Free energy of a spin-3/2 Heisenberg cluster of five sites

Quantum spins a, b, c, d, e of size 3/2 have H = ΣJ S·S′ = a·b + a·e + c·d + d·e + 3 (a·d + b·c). With ħ and Boltzmann's constant 1, bound F = −T ln Z at T = 5.

Bounds are rounded outwards (lower ones down, upper ones up), and the gaps between them come from the printed numbers.

There are 4⁵ = 1024 states. With X = S(S + 1) = 15/4, the means mₙ of Hⁿ over them are m₁ = 0, m₂ = ΣJ²XX′/3 = (4×(15/4)² + 2×9×(15/4)²)/3 = 825/8 and, with one triangle, ade, m₃ = (2/3)ΣΠ(JX) − ΣJ³XX′/6 = (2/3)(10125/64) − (6525/8)/6 = −975/32. Exact integer traces give the next ones as 438555/16, −3712125/128, 2576579655/256, −11675803335/512.

Adding angular momenta, a·(b + e) ≥ −6, 3 a·d ≥ −45/4, 3 b·c ≥ −45/4 and d·(c + e) ≥ −6, so H ≥ −69/2. Parallel spins give the ceiling 45/2.

Z/1024 is the mean over the spectrum of φ(x) = exp(−(1/5)x), whose derivatives alternate in sign. A Gauss, Radau or Lobatto rule replaces the spectrum by a few weighted nodes with the same first K moments. It fixes none, one or both of those two ends as nodes, and the others are the roots of an orthogonal polynomial. By Hermite's remainder it overestimates Z if it has a node at −69/2, and otherwise underestimates it.
K = 2: Radau gives (275/3449) φ(−69/2) + 0.9203 φ(275/92) ≈ 79.117 + 0.506, so F ≥ −56.544.
   Radau gives (54/65) φ(−55/12) + (11/65) φ(45/2) ≈ 2.0777 + 0.0019, so F ≤ −38.318.
K = 3: Lobatto gives 0.033674 φ(−69/2) + 0.8472 φ(−1.793) + 0.11915 φ(45/2) ≈ 33.414 + 1.213 + 0.001, so F ≥ −52.381.
   Gauss, from the roots of 88x² + 26x − 9075, gives 0.49273 φ(−10.304) + 0.5073 φ(10.01) ≈ 3.869 + 0.069, so F ≤ −41.510.
K = 4: Radau, from the roots of 842400x² − 4138564x − 73757825, gives 0.0122374 φ(−69/2) + 0.5975 φ(−7.218) + 0.3903 φ(12.13) ≈ 12.143 + 2.531 + 0.034, so F ≥ −48.100.
   Radau, from the roots of 192320x² + 1773652x − 11964195, gives 0.30942 φ(−13.748) + 0.6278 φ(4.525) + 0.06280 φ(45/2) ≈ 4.838 + 0.254 + 0.001, so F ≤ −42.796.
K = 5: Lobatto, from the roots of x² + 4.4946x − 70.688, gives 0.0053987 φ(−69/2) + 0.40495 φ(−10.950) + 0.53891 φ(6.4555) + 0.050737 φ(45/2) ≈ 5.357 + 3.618 + 0.148 + 0.001, so F ≥ −45.712.
   Gauss, from the roots of x³ + 1.0593x² − 265.48x − 78.774, gives 0.18412 φ(−16.686) + 0.6116 φ(−0.2965) + 0.2043 φ(15.92) ≈ 5.181 + 0.649 + 0.008, so F ≤ −43.479.
K = 6: Radau, from the roots of x³ − 4.710696x² − 237.1308x + 426.4302, gives 0.0023600032 φ(−69/2) + 0.25873345 φ(−14.16105) + 0.57964224 φ(1.759754) + 0.15926431 φ(17.11199) ≈ 2.342 + 4.394 + 0.408 + 0.005, so F ≥ −44.493.
   Radau, from the roots of x³ + 12.54x² − 159.6x − 793.0, gives 0.11570 φ(−18.788) + 0.51267 φ(−4.085) + 0.33646 φ(10.33) + 0.035174 φ(45/2) ≈ 4.957 + 1.161 + 0.043 + 0.0004, so F ≤ −43.748.

Twenty traces took 0.4 s. Gaps are relative to −T ln 1024 − F, which is 9.23 at the last row's midpoint, and some odd K are skipped.
K | F ≥ | F ≤ | gap
6 | −44.493 | −43.748 | 8.1%
7 | −44.056 | −43.843 | 2.3%
8 | −43.934 | −43.877 | 0.62%
9 | −43.898 | −43.885 | 0.14%
10 | −43.8903 | −43.8874 | 0.031%
12 | −43.888077 | −43.887983 | 0.0010%
14 | −43.8880040 | −43.8880016 | 2.6×10⁻⁵%
For the lower bound at K = 6, the bond-by-bond floor −75/2 gives −44.696, and the floor −25.26 from a certified diagonalization gives −44.053.

The susceptibility has χT = tr M²e^(−H/T)/Z, with M = ΣSᶻ. The same rules bound that trace, on the spectrum weighted by M², and it is divided by the opposite bound on Z. The mean of M² over all states is ΣX/3 = 25/4, that of M²H is (2/9)ΣJXX′ = 125/4, and higher powers of H give 24775/32, 1136605/128, 3651825/16, 1704161975/512. With K = 12:
T | F ≥ | F ≤ | χT ≥ | χT ≤
20 | −141.197 | −141.196 | 4.857 | 4.858
10 | −74.341 | −74.340 | 3.806 | 3.807
5 | −43.889 | −43.887 | 2.538 | 2.539
5/2 | −31.92 | −31.87 | 1.60 | 1.69
5/4 | −29.83 | −27.60 | 0.18 | 13.77